Anticommuting sets for an Ising–XXZ model on the complete bipartite graph of 2 + 4 sites

Each site has a spin ½ with Pauli matrices X, Y, Z, and a string is a product of these. Enclose the lowest eigenvalue E₀ of
  (a) H = Z₁Z₃ + Z₁Z₄ + Z₁Z₅ + Z₁Z₆ + Z₂Z₃ + Z₂Z₄ + Z₂Z₅ + Z₂Z₆ + X₁X₃ + Y₁Y₃ + X₂X₅ + Y₂Y₅
  (b) H = 2Z₁Z₃ + 2Z₁Z₄ + 2Z₁Z₅ + 2Z₁Z₆ + 2Z₂Z₃ + 2Z₂Z₄ + 2Z₂Z₅ + 2Z₂Z₆ + 3X₁X₃ + 3Y₁Y₃ + 3X₂X₆ + 3Y₂Y₆

Bounds are rounded outwards (lower ones down, upper ones up). Percentages come from the rounded numbers as printed.

(a) Giving each term its own lowest eigenvalue, E₀ ≥ −12. These terms anticommute:
  Z₁Z₄ with X₁X₃, Y₁Y₃
  Z₁Z₅ with X₁X₃, Y₁Y₃, X₂X₅, Y₂Y₅
  Z₁Z₆ with X₁X₃, Y₁Y₃
  Z₂Z₃ with X₁X₃, Y₁Y₃, X₂X₅, Y₂Y₅
  Z₂Z₄ with X₂X₅, Y₂Y₅
  Z₂Z₆ with X₂X₅, Y₂Y₅
A sum Σ aP of mutually anticommuting strings squares to Σ a², so it is at least −√(Σ a²). Splitting the terms into such groups,
  X₁X₃ + Z₂Z₃ ≥ −√(1 + 1) = −√2
  Y₁Y₃ + Z₁Z₄ ≥ −√(1 + 1) = −√2
  X₂X₅ + Z₁Z₅ ≥ −√(1 + 1) = −√2
  Y₂Y₅ + Z₂Z₆ ≥ −√(1 + 1) = −√2
  Z₁Z₃ + Z₂Z₄ + Z₂Z₅ + Z₁Z₆ ≥ −4 (term by term)
and E₀ ≥ −4 − 4√2 ≥ −9.6569.

Putting a = ⟨P⟩ gives Σ⟨P⟩² ≤ 1 on any such set. These inequalities can be added with weights, even where the sets overlap. The weighted sets
  3 × {Z₁Z₃}
  4 × {Z₂Z₃, Y₁Y₃}
  2 × {Z₁Z₄, X₁X₃}
  2 × {Z₁Z₄, Y₁Y₃}
  4 × {Z₂Z₄, X₂X₅}
  2 × {Z₁Z₅, X₂X₅}
  3 × {Z₂Z₅}
  2 × {Z₁Z₅, Y₂Y₅}
  4 × {Z₁Z₆, X₁X₃}
  4 × {Z₂Z₆, Y₂Y₅}
add up to 3⟨Z₁Z₃⟩² + 4⟨Z₁Z₄⟩² + 4⟨Z₁Z₅⟩² + 4⟨Z₁Z₆⟩² + 4⟨Z₂Z₃⟩² + 4⟨Z₂Z₄⟩² + 3⟨Z₂Z₅⟩² + 4⟨Z₂Z₆⟩² + 6⟨X₁X₃⟩² + 6⟨Y₁Y₃⟩² + 6⟨X₂X₅⟩² + 6⟨Y₂Y₅⟩² ≤ 30. By Cauchy–Schwarz, with each squared coupling divided by its coefficient in that sum,
  ⟨H⟩² ≤ 30·(1/3 + 1/4 + 1/4 + 1/4 + 1/4 + 1/4 + 1/3 + 1/4 + 1/6 + 1/6 + 1/6 + 1/6) = 85,
so E₀ ≥ −√85 ≥ −9.2196.

For an upper bound, take these blocks side by side (unnormalized, with Z = 1 on ↑):
  |↑↓↑⟩ − 4|↓↑↑⟩ on sites 1, 3 and 6, with ⟨Z₁⟩ = ⟨Z₁Z₆⟩ = −15/17, ⟨Z₃⟩ = 15/17, ⟨Z₆⟩ = 1, ⟨X₁X₃⟩ = ⟨Y₁Y₃⟩ = −8/17, ⟨Z₁Z₃⟩ = −1
  |↑↑↓⟩ − 4|↓↑↑⟩ on sites 2, 4 and 5, with ⟨Z₂⟩ = ⟨Z₂Z₄⟩ = −15/17, ⟨Z₄⟩ = 1, ⟨Z₅⟩ = 15/17, ⟨X₂X₅⟩ = ⟨Y₂Y₅⟩ = −8/17, ⟨Z₂Z₅⟩ = −1
A term's mean is the product of its parts' means in the blocks. This gives ⟨H⟩ = −1 − 15/17 + (−15/17)·(15/17) − 15/17 + (−15/17)·(15/17) − 15/17 − 1 − 15/17 − 8/17 − 8/17 − 8/17 − 8/17 = −2592/289 ≤ −8.9688.

Hence −9.2196 ≤ E₀ ≤ −8.9688, a gap of 2.8% of the trial energy's depth below the spectrum's mean (at 0). Numerically (uncertified) E₀ ≈ −8.9879, so the lower bound has 92% of the slack.

(b) Term by term, E₀ ≥ −28. These terms anticommute:
  Z₁Z₄ with X₁X₃, Y₁Y₃
  Z₁Z₅ with X₁X₃, Y₁Y₃
  Z₁Z₆ with X₁X₃, Y₁Y₃, X₂X₆, Y₂Y₆
  Z₂Z₃ with X₁X₃, Y₁Y₃, X₂X₆, Y₂Y₆
  Z₂Z₄ with X₂X₆, Y₂Y₆
  Z₂Z₅ with X₂X₆, Y₂Y₆
Grouping the terms,
  3X₁X₃ + 2Z₂Z₃ ≥ −√(9 + 4) = −√13
  3Y₁Y₃ + 2Z₁Z₄ ≥ −√(9 + 4) = −√13
  2Z₂Z₅ + 3X₂X₆ ≥ −√(4 + 9) = −√13
  2Z₁Z₆ + 3Y₂Y₆ ≥ −√(4 + 9) = −√13
  2Z₁Z₃ + 2Z₂Z₄ + 2Z₁Z₅ + 2Z₂Z₆ ≥ −8 (term by term)
and E₀ ≥ −8 − 4√13 ≥ −22.4223.

The weighted sets
  3 × {Z₁Z₃}
  4 × {Z₂Z₃, Y₁Y₃}
  2 × {Z₁Z₄, X₁X₃}
  2 × {Z₁Z₄, Y₁Y₃}
  4 × {Z₁Z₅, X₁X₃}
  2 × {Z₂Z₄, X₂X₆}
  4 × {Z₂Z₅, X₂X₆}
  3 × {Z₂Z₆}
  2 × {Z₂Z₄, Y₂Y₆}
  4 × {Z₁Z₆, Y₂Y₆}
add up to 3⟨Z₁Z₃⟩² + 4⟨Z₁Z₄⟩² + 4⟨Z₁Z₅⟩² + 4⟨Z₁Z₆⟩² + 4⟨Z₂Z₃⟩² + 4⟨Z₂Z₄⟩² + 4⟨Z₂Z₅⟩² + 3⟨Z₂Z₆⟩² + 6⟨X₁X₃⟩² + 6⟨Y₁Y₃⟩² + 6⟨X₂X₆⟩² + 6⟨Y₂Y₆⟩² ≤ 30. By Cauchy–Schwarz,
  ⟨H⟩² ≤ 30·(4/3 + 4/4 + 4/4 + 4/4 + 4/4 + 4/4 + 4/4 + 4/3 + 9/6 + 9/6 + 9/6 + 9/6) = 440,
so E₀ ≥ −2√110 ≥ −20.9762.

For an upper bound, take these blocks side by side:
  |↑↓↑⟩ − 3|↓↑↑⟩ on sites 1, 3 and 4, with ⟨Z₁⟩ = ⟨Z₁Z₄⟩ = −4/5, ⟨Z₃⟩ = 4/5, ⟨Z₄⟩ = 1, ⟨X₁X₃⟩ = ⟨Y₁Y₃⟩ = −3/5, ⟨Z₁Z₃⟩ = −1
  |↑↑↓⟩ − 3|↓↑↑⟩ on sites 2, 5 and 6, with ⟨Z₂⟩ = ⟨Z₂Z₅⟩ = −4/5, ⟨Z₅⟩ = 1, ⟨Z₆⟩ = 4/5, ⟨X₂X₆⟩ = ⟨Y₂Y₆⟩ = −3/5, ⟨Z₂Z₆⟩ = −1
This gives ⟨H⟩ = 2·(−1) + 2·(−4/5) + 2·(−4/5) + 2·(−4/5)·(4/5) + 2·(−4/5)·(4/5) + 2·(−4/5) + 2·(−4/5) + 2·(−1) + 3·(−3/5) + 3·(−3/5) + 3·(−3/5) + 3·(−3/5) = −20.16.

Hence −20.9762 ≤ E₀ ≤ −20.16, a gap of 4.0% of the trial energy's depth below the spectrum's mean (at 0). Numerically E₀ ≈ −20.2982, so the lower bound has 83% of the slack.